A particle in an octomino

A · · ·
B · · ·
C D E ·
F · G H

A to H are unit squares. Bound the lowest eigenvalue λ of the continuum −∇² in the lettered region, with ψ = 0 on its walls. How is the kinetic energy shared between the directions?

Bounds, including the ranges in percent, are rounded outwards (lower ones down, upper ones up). Gaps and those ranges come from the printed bounds.

Enlarging the region lowers λ, so the enclosing 4×4 box gives λ ≥ π²(1/16 + 1/16) ≥ 1.233. Rounding it into a disc of the same area 8 also lowers it (Faber–Krahn), so λ ≥ 2.4048²π/8 ≥ 2.271. Along a wall-to-wall chord of length ℓ, the kinetic energy is at least π²/ℓ² per unit probability. Summed over the axis-parallel chords through a point, 1/ℓ² is 1/16 + 1/9 = 25/144 in C; 1/9 + 1/4 = 13/36 in E; 1/4 + 1/4 = 1/2 in G; 1/16 + 1 = 17/16 in A, B and F; 1/9 + 1 = 10/9 in D; 1/4 + 1 = 5/4 in H. So λ ≥ 25π²/144 ≥ 1.713.

The inscribed 1×4 rectangle ABCF gives λ ≤ 17π²/16 ≤ 10.49. A better trial state mixes the normalized ground states of four rectangles, each extended by zero: u₁ on ABCF (1×4, level 10.49), u₂ on CDE (3×1, level 10.97), u₃ on EG (1×2, level 12.34) and u₄ on GH (2×1, level 12.34). Where they overlap, (∫uᵢuⱼ, ∫∇uᵢ·∇uⱼ) is (0.207, 0.356) for u₁u₂; (0.214, 0.767) for u₂u₃; (0.360, 1.78) for u₃u₄. These are rounded to the safe side, and ψ = 5u₁ + 5u₂ + 2u₃ + u₄ has ∫ψ² ≥ 71.07 and ∫|∇ψ|² ≤ 638.46, so λ ≤ 8.984.

Hersch's method gives each shared edge its own number p, and adds p∫ψ² over that edge to the energy on one side and −p∫ψ² on the other, which changes nothing in total. Each square then separates into intervals with these Robin coefficients at their ends (∞ at walls), and λ is at least the lowest square's level. The table gives each interval's two coefficients and its ground state, with rounded constants and coordinates measured within the square, and adds up the exact levels, each rounded down.

square | x ends: ground state | y ends: ground state | level ≥
A | (∞, ∞): sin(πx) | (−1.8, ∞): sinh(1.68(1−y)) | 9.86 − 2.82 = 7.04
B | (∞, ∞): sin(πx) | (−1.6, 1.8): sinh(1.59(1−y) + 1.4) | 9.86 − 2.54 = 7.32
C | (∞, 1.2): sin(2.09x) | (1.8, 1.6): cos(1.62y − 0.84) | 4.37 + 2.61 = 6.98
D | (−1.2, −1.1): cosh(1.68(1−x) − 0.78) | (∞, ∞): sin(πy) | −2.83 + 9.86 = 7.03
E | (1.1, ∞): sin(2.06(1−x)) | (0.2, ∞): sin(1.69(1−y)) | 4.24 + 2.85 = 7.09
F | (∞, ∞): sin(πx) | (∞, −1.8): sinh(1.68y) | 9.86 − 2.82 = 7.04
G | (∞, 1.8): sin(2.25x) | (∞, −0.2): sin(1.43y) | 5.04 + 2.05 = 7.09
H | (−1.8, ∞): sinh(1.68(1−x)) | (∞, ∞): sin(πy) | −2.82 + 9.86 = 7.04

Hence λ ≥ 6.98, set by C. Subdividing tightens this. Each row below uses the optimal p on its grid for the lower bound, and Rayleigh–Ritz with piecewise biquadratic functions for the upper one. Graded parts grow as 1:3:5:… from both ends.

parts per side | numbers p | functions | lower | upper | gap/upper | time
1 | 7 | 15 | 7.06 | 8.18 | 14% | 8 ms
2 equal | 46 | 93 | 7.33 | 8.04 | 8.8% | 20 ms
4 equal | 220 | 441 | 7.62 | 7.96 | 4.3% | 30 ms
8 equal | 952 | 1905 | 7.78 | 7.94 | 2.0% | 80 ms
8 graded | 952 | 1905 | 7.847 | 7.918 | 0.90% | 70 ms
16 graded | 3952 | 7905 | 7.894 | 7.916 | 0.28% | 0.4 s

The certificate's 6.98 closes 83% of the gap between Faber–Krahn's 2.271 and the upper bound 7.916.

Let T be the ground state's kinetic energy along the x axis. Multiplying that term by t is the same as dividing lengths along the axis by √t, and the new level is at most 7.916 + (t − 1)T.

t | lower | upper | hence
0.25 | 2.8858 | 2.8914 | T ≤ 6.71
0.64 | 5.894 | 5.915 | T ≤ 5.62
0.81 | 6.946 | 6.974 | T ≤ 5.11
1.21 | 8.650 | 8.690 | T ≥ 3.49
1.44 | 9.293 | 9.334 | T ≥ 3.12
4 | 13.272 | 13.304 | T ≥ 1.78

With 7.894 ≤ λ ≤ 7.916, T is 44% to 65% of λ along x (the best trial state has 54.1%).